Ising model on the square bilayer, with J₁, J₁′, J₂′, J₃ and h

The infinite square bilayer consists of the integer points (x, y, z) with z = 0 or 1, with metric R² = x² + y² + z². Each site has a spin σ = ±1, and H = Σ J σᵢσⱼ − Σ h σᵢ, counting each pair once, with couplings labelled by symmetry class.

class | R² | example | pairs per site
1 | 1 | (0,0,0) to (1,0,0), Δz = 0 | 2
1′ | 1 | (0,0,0) to (0,0,1), Δz = ±1 | 1/2
2′ | 2 | (0,0,0) to (1,1,0), Δz = 0 | 2
3 | 3 | (0,0,0) to (1,1,1) | 2

Bound the ground-state energy per site, E₀, for (J₁, J₁′, J₂′, J₃, h) = (3, 1, 1, −2, 8), (4, −2, 1, 1, 18), (3, −1, 2, −2, 2), (3, 1, 2, 1, 14), (3, 1, 2, 2, 4) and (−3, 2, 1, −1, 3).

With spatial averages M = ⟨σ⟩ and C = ⟨σᵢσⱼ⟩, the energy per site is E = 2J₁C₁ + (1/2)J₁′C₁′ + 2J₂′C₂′ + 2J₃C₃ − hM. An inequality that holds in every state of a small cluster can be averaged over all the cluster's symmetry images. That makes it a linear constraint on these moments in any configuration, periodic or not. Below, a, b, c, … are the values on a cluster's sites, in order, and brackets give the classes of their pairs. Each step adds a constraint that the last optimum violates, and minimizes E again. The steps were picked from a wider search, with the final certificate known.

For (3, 1, 1, −2, 8), E = −8M + 6C₁ + (1/2)C₁′ + 2C₂′ − 4C₃. Term by term, E ≥ −41/2 at the moments (M, C₁, C₁′, C₂′, C₃) = (1, −1, −1, −1, 1).
On the pair a (0,0,0), b (1,0,0) [in class 1], L₁ = ⟨(1−a)(1−b)⟩ = 1 − 2M + C₁ ≥ 0. It was −2 at the last optimum; now linear programming gives E ≥ −25/2 at (0, −1, −1, −1, 1).
On the right triangle a (0,0,0), b (1,0,0), c (0,1,0) [ab, ac in class 1; bc in 2′], ⟨(a+b+c)²⟩ = 3 + 4C₁ + 2C₂′ ≥ 1, as the sum is odd, so L₂ = 1 + 2C₁ + C₂′ ≥ 0. It was −2; now E ≥ −21/2 at (1/2, 0, −1, −1, 1).
On (0,0,0), (1,1,0) [in class 2′], L₃ = ⟨(1−a)(1−b)⟩ = 1 − 2M + C₂′ ≥ 0. It was −1; now E ≥ −59/6 at (1/3, −1/3, −1, −1/3, 1).
On (0,0,0), (0,0,1) [in class 1′], L₄ = ⟨(1−a)(1−b)⟩ = 1 − 2M + C₁′ ≥ 0. It was −2/3; now E ≥ −19/2 at (1/3, −1/3, −1/3, −1/3, 1).
On the square a (0,0,0), b (1,0,0), c (0,1,0), d (1,1,0) [ab, ac, bd, cd in 1; ad, bc in 2′], ⟨(a+b+c+d−1)²⟩ = 5 − 8M + 8C₁ + 4C₂′ ≥ 1, so L₅ = 1 − 2M + 2C₁ + C₂′ ≥ 0. It was −2/3; now E ≥ −17/2 at (0, −1, −1, 1, 1).
On (0,0,0), (1,1,0), (0,0,1) [ac in 1′; ab in 2′; bc in 3], (a−b+c)² ≥ 1 gives L₆ = 1 + C₁′ − C₂′ − C₃ ≥ 0. It was −2; now E ≥ −8 at (1/2, 0, 0, 0, 1).
The certificate is E + 8 = (3/2)L₁ + (1/4)L₄ + (9/4)L₅ + (1/4)L₆ + (15/4)(1 − C₃), in which no term is negative. From above, a search of periodic cells suggests σ = −1 only at (0,0,0), (1,1,1), with periods (2,0,0), (0,2,0) (8-site cell). Per cell 8 of 16, 2 of 4, 8 of 16 and 0 of 16 pairs are antiparallel, which matches the optimum, so E₀ = −8.
Relative to the ordering energy (a uniformly random configuration’s energy minus this one’s), 8, the gap went 156%, 56%, 31%, 23%, 19%, 6.3%, 0, and dropping one constraint reopens it to 19% (L₁), 19% (L₅) or 6.3% (L₆). Dropping just L₄ costs nothing. For general couplings the multipliers are (h − J₁′ − 4J₂′)/2 on L₁, (J₁′ + 4J₂′ + h − 4J₁)/4 on L₄, (4J₁ + J₁′ + 4J₂′ − h)/4 on L₅, (4J₁ + J₁′ − 4J₂′ − h)/4 on L₆ and (4J₂′ + h − 4J₁ − J₁′ − 8J₃)/4 on (1 − C₃). Varying h alone, the proof holds for 7 ≤ h ≤ 9. Below 7 the structure is beaten by σ = −1 only where x + y ≡ 0 mod 2 (4-site cell), with moments (0, −1, 1, 1, 1).

For (4, −2, 1, 1, 18), E = −18M + 8C₁ − C₁′ + 2C₂′ + 2C₃. With L₁ to L₆, E ≥ −12 at (1/2, 0, 1, 0, −1).
On (0,0,0), (1,1,1) [in class 3], L₇ = ⟨(1−a)(1−b)⟩ = 1 − 2M + C₃ ≥ 0. It was −1; now E ≥ −10 at (1/2, 0, 1, 0, 0).
The certificate is E + 10 = 5L₁ + (1/2)L₃ + (3/2)L₅ + 2L₇ + (1 − C₁′). Take σ = −1 only at (0,0,0), (0,0,1), with periods (2,0,0), (0,2,0) (8-site cell). Per cell 8 of 16, 0 of 4, 8 of 16 and 8 of 16 pairs are antiparallel, which matches the optimum, so E₀ = −10.
Relative to the ordering energy, 10, the gap went 20%, 0, and dropping one constraint reopens it to 50% (L₁), 10% (L₃), 10% (L₅) or 20% (L₇). The simpler choice of σ = +1 everywhere has moments (1, 1, 1, 1, 1), so the certificate's nonzero term is L₅ = 2, and it lies (3/2)·2 = 3 above the lower bound.

For (3, −1, 2, −2, 2), E = −2M + 6C₁ − (1/2)C₁′ + 4C₂′ − 4C₃. With L₁ to L₇, E ≥ −17/2 at (0, 0, 1, −1, 1).
On the sites of L₆, (a+b−c)² ≥ 1 gives L₈ = 1 − C₁′ + C₂′ − C₃ ≥ 0. It was −2; now E ≥ −15/2 at (0, 0, −1, −1, 1).
The certificate is E + 15/2 = 2L₂ + L₅ + (1/2)L₈ + (1/2)(1 + C₂′) + (7/2)(1 − C₃). Take σ = −1 only where y + z ≡ 0 mod 2 (4-site cell). Per cell 4 of 8, 2 of 2, 8 of 8 and 0 of 8 pairs are antiparallel, which matches the optimum, so E₀ = −15/2.
Relative to the ordering energy, 15/2, the gap went 13%, 0, and dropping one constraint reopens it to 53% (L₂), 4.4% (L₅) or 13% (L₈). As M = (1/2)L₂ − (1/2)L₅, any configuration within ε of E₀ has −(1/2)ε ≤ M ≤ (1/4)ε.

For (3, 1, 2, 1, 14), E = −14M + 6C₁ + (1/2)C₁′ + 4C₂′ + 2C₃. With L₁ to L₈, E ≥ −7 at (1/2, 0, 0, 0, 0).
The certificate is E + 7 = (1/2)L₁ + (5/4)L₃ + (1/2)L₄ + (11/4)L₅ + 2L₇. Take σ = −1 only at (0,0,0), (1,0,1), with periods (2,0,0), (0,2,0) (8-site cell). Per cell 8 of 16, 2 of 4, 8 of 16 and 8 of 16 pairs are antiparallel, which matches the optimum, so E₀ = −7.
Relative to the ordering energy, 7, dropping one constraint reopens the gap to 7.1% (L₁), 14% (L₃), 7.1% (L₄), 26% (L₅) or 29% (L₇). For general couplings the multipliers are (h − J₁′ − 4J₂′ − 4J₃)/2 on L₁, (4J₂′ + h − 4J₁ − J₁′ − 4J₃)/4 on L₃, J₁′/2 on L₄, (4J₁ + J₁′ + 4J₂′ + 4J₃ − h)/4 on L₅ and 2J₃ on L₇. Varying J₃ alone, the proof holds for 0 ≤ J₃ ≤ 5/4. Below 0 the structure is beaten by σ = −1 only at (0,0,0), (1,1,1), with periods (2,0,0), (0,2,0) (8-site cell), with moments (1/2, 0, 0, 0, 1).

For (3, 1, 2, 2, 4), E = −4M + 6C₁ + (1/2)C₁′ + 4C₂′ + 4C₃. With L₁ to L₈, E ≥ −17/2 at (0, 0, −1, −1, −1).
On the sites of L₆, (a+b+c)² ≥ 1 gives L₉ = 1 + C₁′ + C₂′ + C₃ ≥ 0. It was −2; now E ≥ −15/2 at (0, 0, 1, −1, −1).
The certificate is E + 15/2 = L₂ + 2L₅ + (1/2)L₉ + (1/2)(1 + C₂′) + (7/2)(1 + C₃). Take σ = −1 only where y ≡ 0 mod 2 (4-site cell). Per cell 4 of 8, 0 of 2, 8 of 8 and 8 of 8 pairs are antiparallel, which matches the optimum, so E₀ = −15/2.
Relative to the ordering energy, 15/2, the gap went 13%, 0, and dropping one constraint reopens it to 27% (L₂) or 13% (L₉). Dropping just L₅ costs nothing. As M = (1/2)L₂ − (1/2)L₅, any configuration within ε of E₀ has −(1/4)ε ≤ M ≤ (1/2)ε.

For (−3, 2, 1, −1, 3), E = −3M − 6C₁ + C₁′ + 2C₂′ − 2C₃. With L₁ to L₉, E ≥ −11 at (0, 1, −1, −1, 1).
On the sites of L₂, (b+c−a)² ≥ 1 gives L₁₀ = 1 − 2C₁ + C₂′ ≥ 0. It was −2; now E ≥ −8 at (1, 1, 1, 1, 1).
The certificate is E + 8 = (1/2)L₃ + L₄ + (3/2)L₁₀ + 3(1 − C₁) + 2(1 − C₃). Take σ = +1 everywhere. Per cell 0 of 4, 0 of 1, 0 of 4 and 0 of 4 pairs are antiparallel, which matches the optimum, so E₀ = −8.
Relative to the ordering energy, 8, the gap went 38%, 0, and dropping one constraint reopens it to 38% (L₁₀). Dropping just L₃ or L₄ costs nothing. For general couplings the multipliers are (h − J₁′)/2 on L₃, J₁′/2 on L₄, (J₁′ + 4J₂′ − h)/2 on L₁₀, h − 2J₁ − J₁′ − 4J₂′ on (1 − C₁) and −2J₃ on (1 − C₃). Varying h alone, the proof holds for 2 ≤ h ≤ 6.

The searches whose results were kept took 0.6 s.